Casimir inequalities for a spin-½ Heisenberg strip with three sites and three triangles per cell

Each cell n ∈ ℤ has spins aₙ, bₙ and cₙ of length ½ (ħ = 1), and

H = Σₙ [aₙ·bₙ + bₙ·cₙ + aₙ·cₙ + aₙ·aₙ₊₁ + cₙ·cₙ₊₁ + cₙ·aₙ₊₁].

Bound the ground-state energy per cell, e, in exact rationals by adding angular momenta.

Bounds and percentage ranges are rounded outwards (lower ends down, upper ends up). The gap and percentages come from the printed bounds.

Averaged over n, let x = ⟨aₙ·bₙ + bₙ·cₙ⟩/2, y = ⟨aₙ·cₙ⟩, z = ⟨aₙ·aₙ₊₁ + cₙ·cₙ₊₁⟩/2 and u = ⟨cₙ·aₙ₊₁⟩, so that e = 2x + y + 2z + u. A block here is two groups of spins, with one coupling inside each and one between them. The pairs in a group of total length A add up to [A(A + 1) − Σs(s + 1)]/2, and groups of lengths A ≥ B have a scalar product in [−B(A + 1), AB]. A block's lowest level, averaged over its images under the lattice's symmetries, is a linear inequality on the means, and a linear program combines these.

Single bonds give x ≥ −3/4, y ≥ −3/4, z ≥ −3/4 and u ≥ −3/4, so e ≥ −3/2 − 3/4 − 3/2 − 3/4 = −9/2 = −4.5.

Blocks of three spins:
- (a₁ + b₁ + c₁)² ≥ 3/4 (spin ½ or more) puts its three pairs' sum at or above (3/4 − 3×3/4)/2, so 2x + y ≥ −3/4 (the last optimum had −9/4).
- c₁·(b₁ + a₂) ≥ −½×(1 + 1), so x + u ≥ −1 (was −3/2).
- (a₁ + c₁ + a₂)² ≥ 3/4 (spin ½ or more) puts its three pairs' sum at or above (3/4 − 3×3/4)/2, so y + z + u ≥ −3/4 (was −9/4).
- a₂·(a₁ + a₃) ≥ −½×(1 + 1), so z ≥ −1/2 (was −3/4).
Then e = (2/3)(2x + y) + (2/3)(x + u) + (1/3)(y + z + u) + (5/3)z ≥ −1/2 − 2/3 − 1/4 − 5/6 = −9/4 = −2.25. An optimal point is x = −1/2, y = 1/4, z = −1/2, u = −1/2.

Blocks of four spins:
- a₂·(a₁ + b₂ + a₃) ≥ −½×(3/2 + 1), so x + 2z ≥ −5/4 (was −3/2).
- a₂·(a₁ + c₁ + b₂) ≥ −½×(3/2 + 1), so x + z + u ≥ −5/4 (was −3/2).
Then e = (1/2)(2x + y) + (1/2)(x + 2z) + (1/2)(x + z + u) + (1/2)(y + z + u) ≥ −3/8 − 5/8 − 5/8 − 3/8 = −2. An optimal point is x = −5/12, y = 1/12, z = −5/12, u = −5/12.

Blocks of five spins:
- With a₂ + c₂ of length 0 or 1, 2 (a₂ + c₂)·(c₁ + b₂ + a₃) + 5 a₂·c₂ is at least 0 − 15/4 = −15/4 or −5 + 5/4 = −15/4, so 4x + 5y + 4z + 4u ≥ −15/4 (was −55/12).
- a₂·(a₁ + c₁ + b₂ + a₃) ≥ −½×(2 + 1), so x + 2z + u ≥ −3/2 (was −5/3).
Then e = (3/8)(2x + y) + (1/8)(4x + 5y + 4z + 4u) + (1/4)(x + 2z) + (1/2)(x + 2z + u) ≥ −9/32 − 15/32 − 5/16 − 3/4 = −29/16 = −1.8125. An optimal point is x = −7/16, y = 1/8, z = −13/32, u = −1/4. Such blocks of six gain nothing in x, y, z and u alone.

Bring in the uncoupled p = ⟨bₙ·aₙ₊₁ + cₙ·bₙ₊₁⟩/2, q = ⟨aₙ·bₙ₊₁ + bₙ·cₙ₊₁⟩/2, r = ⟨cₙ·aₙ₊₂⟩ and t = ⟨aₙ·aₙ₊₂ + cₙ·cₙ₊₂⟩/2, which must cancel in the end:
- With a₁ + c₁ + b₂ + a₃ of length 0, 1 or 2, 4 a₂·(a₁ + c₁ + b₂ + a₃) + a₁·c₁ + a₁·b₂ + a₁·a₃ + c₁·b₂ + c₁·a₃ + b₂·a₃ is at least 0 − 3/2 = −3/2, −4 − 1/2 = −9/2 or −6 + 3/2 = −9/2, so 4x + y + 8z + 4u + 2p + q + r + t ≥ −9/2.
- With a₁ + c₁ of length 0 or 1, −2 b₂·(a₁ + c₁) + a₁·c₁ is at least 0 − 3/4 = −3/4 or −1 + 1/4 = −3/4, so y − 2p − 2q ≥ −3/4.
- With a₁ + c₁ of length 0 or 1, −2 a₃·(a₁ + c₁) + a₁·c₁ is at least 0 − 3/4 = −3/4 or −1 + 1/4 = −3/4, so y − 2r − 2t ≥ −3/4.
- b₁·a₂ ≤ ½×½, so p ≤ 1/4.
Then e = (1/2)(2x + y) + (1/4)(4x + y + 8z + 4u + 2p + q + r + t) + (1/8)(y − 2p − 2q) + (1/8)(y − 2r − 2t) − (1/4)p ≥ −3/8 − 9/8 − 3/32 − 3/32 − 1/16 = −7/4 = −1.75. An optimal point is x = −1/2, y = 1/4, z = −1/4, u = −1/2, p = 1/4, q = 1/4, r = 1/4, t = 1/4.

All two-group blocks of up to six among seven consecutive spins (ordered a₁, b₁, c₁, a₂, …), with 12 unknowns, stay at −7/4. The uncoupled p, q, r and t were picked with hindsight, by trying subsets of the means in this program's certificate.

From above, take products of blocks in which two groups at full length are coupled to their least total spin. The projection theorem gives the moments, and a bond between blocks has their product. Periods of 1, 2 and 3 cells were searched.
- Single spins, repeated every two cells: point a₁, c₁, b₂ up and b₁, a₂, c₂ down. Then x = −1/4, y = 1/4, z = −1/4 and u = −1/4, so e ≤ −1.
- Pairs, repeated every two cells: couple a₁ with b₁ to a singlet, so that ⟨a₁·b₁⟩ = −3/4; likewise c₁ with a₂; likewise b₂ with c₂. Then x = (−2×3/4 + 2×0)/4 = −3/8, y = 0, z = 0 and u = (−3/4 + 0)/2 = −3/8, so e ≤ −9/8 = −1.125.
- Up to four spins, repeated every two cells: couple a₁ with b₁ to a singlet, so that ⟨a₁·b₁⟩ = −3/4; couple c₁ + b₂ (spin 1) with a₂ + c₂ (spin 1) to a singlet, so that, for example, ⟨c₁·a₂⟩ = −1/2. Then x = (−3/4 − 2×1/2 + 0)/4 = −7/16, y = (0 + 1/4)/2 = 1/8, z = (3×0 − 1/2)/4 = −1/8 and u = (−1/2 + 0)/2 = −1/4, so e ≤ −5/4 = −1.25.

Numerically, weighted clusters of 13 spins certify e ≥ −1.611 (2 s for the best cluster tried), and a matrix-product state of bond dimension 32 certifies e ≤ −1.571 (0.9 s). The gap between the rational bounds −7/4 and −5/4 is 0.500, about 32% of |e| ≈ 1.571. By the numerical bounds, the rational lower bound's own error is 27 to 36% of that gap.

The matrix-product state has x = −0.421, y = 0.206, z = −0.304, u = −0.327, p = 0.219, q = 0.163, r = 0.181 and t = 0.131 (uncertified). Its excess over −7/4 is the sum of each inequality's slack times its multiplier:

inequality | slack | multiplier | product
2x + y ≥ −3/4 | 0.114 | 1/2 | 0.057
4x + y + 8z + 4u + 2p + q + r + t ≥ −9/2 | 0.195 | 1/4 | 0.049
y − 2p − 2q ≥ −3/4 | 0.192 | 1/8 | 0.024
y − 2r − 2t ≥ −3/4 | 0.332 | 1/8 | 0.042
p ≤ 1/4 | 0.031 | 1/4 | 0.008

These products, from the rounded means, add up to 0.180.

With coupling J on the u bonds, e = 2x + y + 2z + Ju. Leaving out the uncoupled pairs, the inequalities above give:

J | optimal x, y, z, u | e ≥
0 to 1/2 | −1/4, −1/4, −1/2, 1/8 | −7/4 + (1/8)J
1/2 to 5/4 | −7/16, 1/8, −13/32, −1/4 | −25/16 − (1/4)J
5/4 to 2 | −1/2, 1/4, −1/4, −1/2 | −5/4 − (1/2)J
2 to 4 | −1/4, 1/4, −1/4, −3/4 | −3/4 − (3/4)J